Delsarte–Yudin and Cohn–Woo three-point bounds for 19 particles on the sphere S¹³ with the inverse-cube repulsion 1/r³

N = 19 classical particles lie on the unit sphere in ℝ¹⁴, and r is the chord between two. The energy E sums 1/r³ over all 171 pairs, and E₀ is its minimum.

Bounds are rounded outwards (lower ones down, upper ones up). The percentages that pairs and triples leave or close come from the printed bounds.

With t = x·y = 1 − r²/2, a pair has f(t) = 1/(2 − 2t)^(3/2). The zonal polynomials of S¹³ are P₁ = t, P₂ = (14t² − 1)/13, P₃ = (16t³ − 3t)/13, P₄ = (96t⁴ − 32t² + 1)/65, … By the addition theorem, each structure factor S_k = 1 + (2/19) Σ_pairs P_k(t) is a sum of squares. For h = Σ c_k P_k,
E = 180.5 c₀ − 9.5 h(1) + Σ_pairs (f − h) + 9.5 Σ_(k≥1) c_k S_k,
so E₀ ≥ 180.5 c₀ − 9.5 h(1) if h ≤ f and c₁, c₂, … ≥ 0.

Where should h touch f? The uniform moments are ⟨t^j⟩ = 0, 1/14, 0, … If S₁ to S_m vanished, a particle's 18 partners would have Σ t^j = 19⟨t^j⟩ − 1 = −1, 5/14, −1, … up to j = m. Rule m, the Gauss or Radau quadrature for these sums, puts w partners at each root t of a polynomial. As f's derivatives are nonnegative, its Hermite interpolant there is an h ≤ f. Each has c_k ≥ 0, and proves E₀ ≥ 9.5 Σ w f. The last column is the rule's own 1 + Σ w P_(m+1)(t), which no real configuration can make negative. All entries are calculated from the unrounded t and w.
m | polynomial | t (w) | f(t) | lower bound | S_(m+1)
1 | 18t + 1 | −1/18 (18) | 0.3260 | 55.74 | −0.32
2 | (t + 1)(238t + 9) | −1 (0.33), −0.038 (17.67) | 0.1250, 0.3344 | 56.523 | 0.82
At m = 3, 56t² + 182t + 9 has a root outside (−1, 1). Rule 2 has S₄ = 1.6, S₅ = 0.62, S₆ = 1.3, S₇ = 0.69, S₈ = 1.4, and nothing negative up to k = 14, so by duality those degrees add nothing.

For an explicit h of degree 2, round the nodes to −1, −0.05, −0.05 (doubled where h is tangent). Calculated unrounded and shown to 5 decimals, f's divided differences are
order 0: 0.125, 0.3286, 0.3286
order 1: 0.21432, 0.46943
order 2: 0.26854
h = 0.125 + 0.21432(t + 1) + 0.26854(t + 1)(t + 0.05)
= 0.35275 + 0.49629t + 0.26854t²
= 0.37193 + 0.49629 P₁ + 0.24936 P₂.
Here f − h = (t + 1)(t + 0.05)² f⁽³⁾(ξ)/6 ≥ 0, h(1) = 1.1176 and E₀ ≥ 56.51.

Could real particles follow rule 2? Call its shells A, B. The polynomials ℓ_a = Σ ℓ_ak P_k that are 1 on shell a and 0 on the others are −0.0393 − 1.0393 P₁, 1.0393 + 1.0393 P₁. Sums of their products would be uniform averages, so a pair in shell c, at t, would carry 19 Σ ℓ_ak ℓ_bk P_k(t)/n_k − ℓ_a(1)δ_bc − ℓ_b(1)δ_ac triangles with the other sides a and b, where n_k = 1, 14 counts harmonics. The table uses the unrounded t and ℓ.
ab on c | Gram determinant | count
AA on A | −4 | 0.721
AB on A | −1.077 | −1.389
BB on A | −0.006 | 19.057
AA on B | −1.077 | −0.026
AB on B | −0.006 | 0.358
BB on B | 0.996 | 16.31
The count is negative for AB on A and AA on B. The count is positive, although a negative determinant forbids the triangle, for AA on A, BB on A and AB on B.

For three distinct particles x, y, z let u = x·y, v = x·z, p = y·z − uv and q = (1 − u²)(1 − v²). The zonal polynomials of the azimuths about x become Q₀ = 1, Q₁ = p, Q₂ = (13p² − q)/12, Q₃ = (5p³ − pq)/4, Q₄ = (85p⁴ − 30p²q + q²)/56, Q₅ = (323p⁵ − 170p³q + 15pq²)/168, … Averaged over triples, M_k[i, j] = 17⟨u^i v^j Q_k⟩ + ⟨u^(i+j) (1 − u²)^k⟩ is positive semidefinite, by the same addition theorem, and the Gram determinant requires q ≥ p². A semidefinite program adds this up to total degree D, and interval arithmetic verifies its bound.
D | moments | nearest shells t (w) with w > 0.06, uncertified | lower bound | seconds
4 | 10 | −1 (0.3), −0.12 (1.8), −0.03 (15.9) | 56.588 | 0.06
6 | 22 | −0.9 (0.4), −0.05 (11.3), 0.0005 (6.2) | 56.666 | 0.2
8 | 40 | −1 (0.1), −0.92 (0.3), −0.26 (1.1), −0.02 (16.5) | 56.776 | 0.6
10 | 66 | −1 (0.3), −0.14 (5.1), 0 (12.6) | 56.789 | 1.5
12 | 101 | −1 (0.3), −0.14 (5.1), 0 (12.6) | no gain | 0.8
14 | 146 | −1 (0.3), −0.14 (5.1), 0 (12.6) | no gain | 2.6

The best of 1000 numerical descents has, numerically, 2 kinds of site (11 + 8). Its pairs lie at t = −1 (×4), −1/10 (×55), 0 (×112), where f = 0.1250, 0.3065, 0.3536. Its verified energy gives 56.789 ≤ E₀ ≤ 56.953. Random positions average 71.73, so the correlation energy (the amount that the upper bound saves) is 14.78. Pairs alone leave 2.9% of the correlation energy. Triples close 15.1% of that at D = 4, 33.3% at D = 6, 58.8% at D = 8, 61.9% at D = 10, 61.9% at D = 12 and 61.9% at D = 14, leaving 1.1%.

At D = 8 the gain over pairs (uncertified) falls to 17% without M₁ and 14% without M₂. It stays above 95% without any one of q ≥ p², M₀, M₃ and M₄. At D = 10, S₁ to S₄ are 0, 0.037, 0.85, 1.5 in the relaxed optimum (where 0 means under 10⁻⁴) and 0, 0.13, 0.71, 1.7 in the trial. On the trial, the certificate's slack comes from M₂ (over 99%) and smaller terms (under 1%). No pair's slack can exceed the gap, so interval bounds on it show that a ground state has every r ≥ 0.79.